The Hartree–Fock weight in H₂GaCl, from energy moments

H₂GaCl is planar (yz), with Ga–Cl in that order along the twofold axis z. It has Ga–H = 1.56 Å, Ga–Cl = 2.17 Å and ∠HGaCl = 115°. Ĥ is the Coulomb Hamiltonian of 10 electrons (40 more are frozen) in 9 orbitals: 12a₁² 5b₂² 13a₁² 5b₁² 6b₂² of Hartree–Fock (RHF) in cc-pVDZ, and the 4 virtual combinations closest to the STO-3G space. Its rounded integrals define a finite-basis problem, not the continuum one. Energies are in mEh, with totals counted from E(RHF) = −2383.928 Eh. The Fock levels are 12a₁ −613 (50% on Ga), 5b₂ −484 (37% on Cl), 13a₁ −473 (59% on Cl), 5b₁ −452 (95% on Cl), 6b₂ −425 (60% on Cl), 6b₁ 120 (95% on Ga), 14a₁ 242 (56% on Ga), 15a₁ 364 (63% on Ga) and 7b₂ 547 (58% on Ga). Percentages are uncertified weights of orbitals on sets of like atoms and, below, of vectors in excitations i → a of the RHF determinant (only the largest are listed).

ψ is the lowest of 1408 ¹A₁ states (in C₂v), with energy E₀. Bound w = |⟨Φ|ψ⟩|², for the RHF determinant Φ, from its Lanczos coefficients a_k (diagonal) and b_k, which encode its energy moments, and a sharp floor under the second level. Bounds are rounded outwards. Widths are taken from the printed bounds; other table entries, intermediate steps and diagnostics use unrounded values.

As exceptions, (V/D)², the share of the variance and the share of the slack come from the printed numbers.

The second ¹A₁ level (85% 5b₁ → 6b₁), rounded down, is β = 273. A verified Cholesky factorization of Ĥ − β plus a rank-one term proves that only ψ lies below it (this step needs the whole matrix, and is not timed below). So w is Φ's whole weight below 273. These are the heaviest excitations in ψ, each with the norm V and mean energy D of its part of ĤΦ, and the first-order weight (V/D)² (all uncertified):
excitation | coupling V | energy D | (V/D)² | weight in ψ
12a₁ 5b₂ → 14a₁ 7b₂ | 66 | 1470 | 0.0020 | 0.0026
13a₁² → 14a₁² | 52 | 976 | 0.0028 | 0.0026
5b₂ 6b₂ → 14a₁ 15a₁ | 41 | 1200 | 0.0012 | 0.0024
13a₁ 5b₁ → 6b₁ 14a₁ | 43 | 971 | 0.0020 | 0.0022
12a₁² → 6b₁² | 45 | 1000 | 0.0020 | 0.0019

Their V² make up 29% of the variance, b₁² = 209.31². With a₁ = 0, Cantelli's inequality gives w ≥ 273²/(273² + 209.31²) ≈ 0.629. Next, a₂ = 1204.89, so the Ritz values are 602.445 ∓ √(602.445² + 209.31²) = −35.33 and 1240.22. As E₀ is below the first, averaging (Ĥ − 1240.22)² in Φ gives w ≤ (209.31² + 1240.22²)/1275.55² ≈ 0.973 (Gauss). For the other side, the pivots of the Lanczos matrix minus β start from d₁ = −273, with d₂ = 1204.89 − 273 + 209.31²/273 = 1092.4. Closing the chain with a* = β + b₂²/d₂ = 273 + 415.26²/1092.4 = 430.9 makes β an eigenvalue, with the levels −49, 273 and 1411.7 (Gauss–Radau) and the lowest eigenvector (1, −0.2340, 0.2025). No spectrum with these moments has less weight below β (Chebyshev–Markov–Stieltjes), so w ≥ 1/(1 + 0.2340² + 0.2025²) ≈ 0.912.

Repeating this for 10 steps (22 ms to find a_k and b_k), the lowest levels also enclose E₀ (Lehmann, Ritz). The last column uses the uncertified w = 0.96340:
k | a_k | b_k | d_k | a* | E₀ ≥ | E₀ ≤ | w ≥ | w ≤ | width/(1 − w)
1 | 0 | 209 | −273 | 113 | −160.5 | 0 | 0.629 | 1 | 10
2 | 1205 | 415 | 1092 | 431 | −49.0 | −35.3 | 0.912 | 0.973 | 1.7
3 | 2029 | 954 | 1598 | 843 | −40.6 | −37.7 | 0.951 | 0.968 | 0.46
4 | 2701 | 1555 | 1859 | 1574 | −39.30 | −38.30 | 0.9592 | 0.9656 | 0.17
5 | 3605 | 1872 | 2031 | 1999 | −38.94 | −38.51 | 0.9615 | 0.9647 | 0.087
6 | 4241 | 2132 | 2242 | 2300 | −38.81 | −38.61 | 0.9624 | 0.9642 | 0.049
7 | 4482 | 1965 | 2182 | 2042 | −38.748 | −38.662 | 0.96297 | 0.96381 | 0.023
8 | 4392 | 2315 | 2351 | 2553 | −38.726 | −38.683 | 0.96318 | 0.96364 | 0.013
9 | 5255 | 2214 | 2703 | 2087 | −38.713 | −38.693 | 0.96332 | 0.96355 | 0.0063
10 | 3946 | 2038 | 1858 | 2508 | −38.7079 | −38.6990 | 0.96337 | 0.96349 | 0.0033

At k = 3, 73% of the slack is in the lower bound, whose spectrum puts 0.021 at 273. The true second level has 0.0014, and the heaviest excited levels have 0.0044 at 512 (53% 12a₁ → 14a₁), 0.0069 at 1011 (10% 5b₂² → 14a₁ 15a₁) and 0.0030 at 1094 (10% 12a₁² → 14a₁ 15a₁), uncertified. Lowering β to 117 or 24 would leave w ≥ 0.918 or 0.752. Knowing E₀ = −38.71 would give Eckart's w ≥ 273/311.71 ≈ 0.875, and Gordon's w ≤ 1/(1 + (38.71/209.31)²) ≈ 0.967, and then [0.9567, 0.9647] at k = 2, [0.9620, 0.9640] at k = 3 and [0.96290, 0.96365] at k = 4.

Varying Ga–Cl, with new orbitals each time:
Ga–Cl | b₁ | a₂ | b₂ | β | w ≥ (Cantelli) | w at k = 2 | w later | heaviest excitation
1.90 Å | 209 | 1277 | 451 | 327 | 0.709 | [0.927, 0.976] | [0.9641, 0.9689] at k = 4 | 0.39% 13a₁ 6b₂ → 14a₁ 7b₂
2.17 Å | 209 | 1205 | 415 | 273 | 0.629 | [0.912, 0.973] | [0.9615, 0.9647] at k = 5 | 0.26% 12a₁ 5b₂ → 14a₁ 7b₂
2.50 Å | 207 | 1129 | 392 | 218 | 0.524 | [0.887, 0.970] | [0.9557, 0.9586] at k = 6 | 0.65% 13a₁² → 14a₁²
2.90 Å | 204 | 1078 | 387 | 167 | 0.400 | [0.847, 0.968] | [0.9468, 0.9504] at k = 7 | 1.2% 13a₁² → 14a₁²
3.50 Å | 201 | 1059 | 383 | 99 | 0.195 | [0.746, 0.968] | [0.9312, 0.9353] at k = 9 | 1.9% 13a₁² → 14a₁²